A rational local energy for a sum of exponentials

(a) A particle in three dimensions has H = −∇² + V with V = −12e^(−r) + 4e^(−3r) (ħ²/2m = 1). E₀ is its lowest energy. Bound E₀ by Barta's inequality, with a polynomial factor in the positive function, and by a trial state.
(b) As in (a), with V = −20e^(−r) + 4e^(−3r).
(c) As in (a), with V = −60e^(−r) + 4e^(−3r).

Bounds are rounded outwards (lower ones down, upper ones up). Gaps and percentages come from the rounded numbers as printed.

(a) The ground state has no node, so work among s states. On u = rψ, with u(0) = 0, H acts as −u″ + Vu. Put z = 1 − e^(−r) ∈ (0, 1), so that z′ = 1 − z and V = −8 + 12z² − 4z³.

If u > 0 and U = Hu/u, the energy of any gu is ∫u²(g′² + Ug²), so E₀ ≥ inf U.

Take u = φ = z e^(−r). Then
  u′/φ = 1/z − 2
  u″/φ = 4 − 3/z
  U = 3/z − 12 + 12z² − 4z³
  z(U + 29/8) = 3 − 67z/8 + 12z³ − 4z⁴ = z(z − 1/2)²(8 − 4z) + 9(z − 83/144)² + 23/2304 ≥ 0
so E₀ ≥ −29/8 = −3.625.

Take u = (1 + 3z/2)φ with φ = z e^(−r). Then
  u′/φ = 1/z + 1 − 9z/2
  u″/φ = 27z/2 − 11
  U = (3 − 51z/2 + 12z² + 14z³ − 6z⁴)/(1 + 3z/2)
  (2 + 3z)(U + 19/6) = 37/3 − 83z/2 + 24z² + 28z³ − 12z⁴ = z(z − 1/2)²(16 − 12z) + 43(z − 91/172)² + 613/2064 ≥ 0
so E₀ ≥ −19/6 > −3.167.

Take u = (1 + 7z/6 + 3z²)φ with φ = z e^(−3r/2). Then
  u′/φ = 1/z − 1/6 + 59z/12 − 27z²/2
  u″/φ = −5/(3z) + 41/4 − 1385z/24 + 243z²/4
  U = (5/(3z) − 73/4 + 387z/8 − 291z²/4 + 10z³ + 94z⁴/3 − 12z⁵)/(1 + 7z/6 + 3z²)
  z(6 + 7z + 18z²)(U + 287/108) = 10 − 842z/9 + 8339z²/27 − 1166z³/3 + 60z⁴ + 188z⁵ − 72z⁶ = (z − 2/3)²[(z − 1/3)²[(1 − z)(28 + 72z) + 8879/75] + (7921/75)(z − 64/267)²] + (2/27)(1 − z) ≥ 0
so E₀ ≥ −287/108 > −2.658.

Upper bound, from the last function. Averaging over the normalized φ², ⟨zⁿ⁺¹⟩/⟨zⁿ⟩ = (n + 3)/(n + 6), so ⟨1/z²⟩ = 10, ⟨1/z⟩ = 5/2, ⟨z⟩ = 1/2, ⟨z²⟩ = 2/7, ⟨z³⟩ = 5/28, ⟨z⁴⟩ = 5/42, ⟨z⁵⟩ = 1/12, ⟨z⁶⟩ = 2/33 and ⟨z⁷⟩ = 1/22. Then
  norm = ⟨1 + 7z/3 + 265z²/36 + 7z³ + 9z⁴⟩ = 1 + 7/6 + 265/126 + 5/4 + 15/14 = 1661/252
  kinetic = ⟨1/z² − 1/(3z) + 355/36 − 1031z/36 + 4129z²/144 − 531z³/4 + 729z⁴/4⟩ = 10 − 5/6 + 355/36 − 1031/72 + 4129/504 − 2655/112 + 1215/56 = 10979/1008
  potential = ⟨−8 − 56z/3 − 422z²/9 − 32z³ + 7z⁴ + 491z⁵/9 + 80z⁶ − 36z⁷⟩ = −8 − 28/3 − 844/63 − 40/7 + 5/6 + 491/108 + 160/33 − 18/11 = −33089/1188
and E₀ ≤ (10979/1008 − 33089/1188)/(1661/252) < −2.573.

So −2.658 ≤ E₀ ≤ −2.573, a gap of 3.3% of the binding energy. Numerically (uncertified) E₀ ≈ −2.5763. On the same scale the lower bounds −3.625, −3.167 and −2.658 miss it by 41%, 23% and 3.2%, and the upper by 0.13%.

(b) Put z = 1 − e^(−r) ∈ (0, 1), so that z′ = 1 − z and V = −16 + 8z + 12z² − 4z³.

Take u = φ = z e^(−r). Then
  u′/φ = 1/z − 2
  u″/φ = 4 − 3/z
  U = 3/z − 20 + 8z + 12z² − 4z³
  z(U + 47/6) = 3 − 73z/6 + 8z² + 12z³ − 4z⁴ = z(z − 1/2)²(8 − 4z) + 17(z − 5/12)² + 7/144 ≥ 0
so E₀ ≥ −47/6 > −7.84.

Take u = (1 + 2z)φ with φ = z e^(−3r/2). Then
  u′/φ = 1/z + 3/2 − 7z
  u″/φ = 49z/2 − 71/4
  U = (7/4 − 97z/2 + 28z² + 20z³ − 8z⁴)/(1 + 2z)
  (1 + 2z)(U + 41/6) = 103/12 − 209z/6 + 28z² + 20z³ − 8z⁴ = z(z − 1/2)²(12 − 8z) + 42(z − 227/504)² + 383/6048 ≥ 0
so E₀ ≥ −41/6 > −6.84.

Upper bound, from the last function. Averaging over the normalized φ², ⟨zⁿ⁺¹⟩/⟨zⁿ⟩ = (n + 3)/(n + 6), so ⟨1/z²⟩ = 10, ⟨1/z⟩ = 5/2, ⟨z⟩ = 1/2, ⟨z²⟩ = 2/7, ⟨z³⟩ = 5/28, ⟨z⁴⟩ = 5/42 and ⟨z⁵⟩ = 1/12. Then
  norm = ⟨1 + 4z + 4z²⟩ = 1 + 2 + 8/7 = 29/7
  kinetic = ⟨1/z² + 3/z − 47/4 − 21z + 49z²⟩ = 10 + 15/2 − 47/4 − 21/2 + 14 = 37/4
  potential = ⟨−16 − 56z − 20z² + 76z³ + 32z⁴ − 16z⁵⟩ = −16 − 28 − 40/7 + 95/7 + 80/21 − 4/3 = −101/3
and E₀ ≤ (37/4 − 101/3)/(29/7) = −2051/348 < −5.89.

So −6.84 ≤ E₀ ≤ −5.89, a gap of 16% of the binding energy. Numerically (uncertified) E₀ ≈ −6.021. On the same scale the lower bounds −7.84 and −6.84 miss it by 30% and 14%, and the upper by 2.2%.

(c) Put z = 1 − e^(−r) ∈ (0, 1), so that z′ = 1 − z and V = −56 + 48z + 12z² − 4z³.

Take u = φ = z e^(−2r). Then
  u′/φ = 1/z − 3
  u″/φ = 9 − 5/z
  U = 5/z − 65 + 48z + 12z² − 4z³
  z(U + 33) = 5 − 32z + 48z² + 12z³ − 4z⁴ = z(z − 1/4)²(10 − 4z) + (213/4)(z − 87/284)² + 13/4544 ≥ 0
so E₀ ≥ −33.

Take u = (1 + 3z)φ with φ = z e^(−3r). Then
  u′/φ = 1/z + 2 − 15z
  u″/φ = −1/z − 38 + 75z
  U = (1/z − 18 − 195z + 156z² + 32z³ − 12z⁴)/(1 + 3z)
  z(1 + 3z)(U + 185/6) = 1 + 77z/6 − 205z²/2 + 156z³ + 32z⁴ − 12z⁵ = (z − 1/3)²[z²(24 − 12z) + 520z/3 + 767/144] + (81/16)(z − 23/81)² ≥ 0
so E₀ ≥ −185/6 > −30.84.

Upper bound, from the last function. Averaging over the normalized φ², ⟨zⁿ⁺¹⟩/⟨zⁿ⟩ = (n + 3)/(n + 9), so ⟨1/z²⟩ = 28, ⟨1/z⟩ = 4, ⟨z⟩ = 1/3, ⟨z²⟩ = 2/15, ⟨z³⟩ = 2/33, ⟨z⁴⟩ = 1/33 and ⟨z⁵⟩ = 7/429. Then
  norm = ⟨1 + 6z + 9z²⟩ = 1 + 2 + 6/5 = 21/5
  kinetic = ⟨1/z² + 4/z − 26 − 60z + 225z²⟩ = 28 + 16 − 26 − 20 + 30 = 28
  potential = ⟨−56 − 288z − 204z² + 500z³ + 84z⁴ − 36z⁵⟩ = −56 − 96 − 136/5 + 1000/33 + 28/11 − 84/143 = −315184/2145
and E₀ ≤ (28 − 315184/2145)/(21/5) < −28.31.

So −30.84 ≤ E₀ ≤ −28.31, a gap of 9.2% of the zero-point energy (27.4). Numerically (uncertified) E₀ ≈ −28.637. On the same scale the lower bounds −33.00 and −30.84 miss it by 16% and 8.0%, and the upper by 1.2%.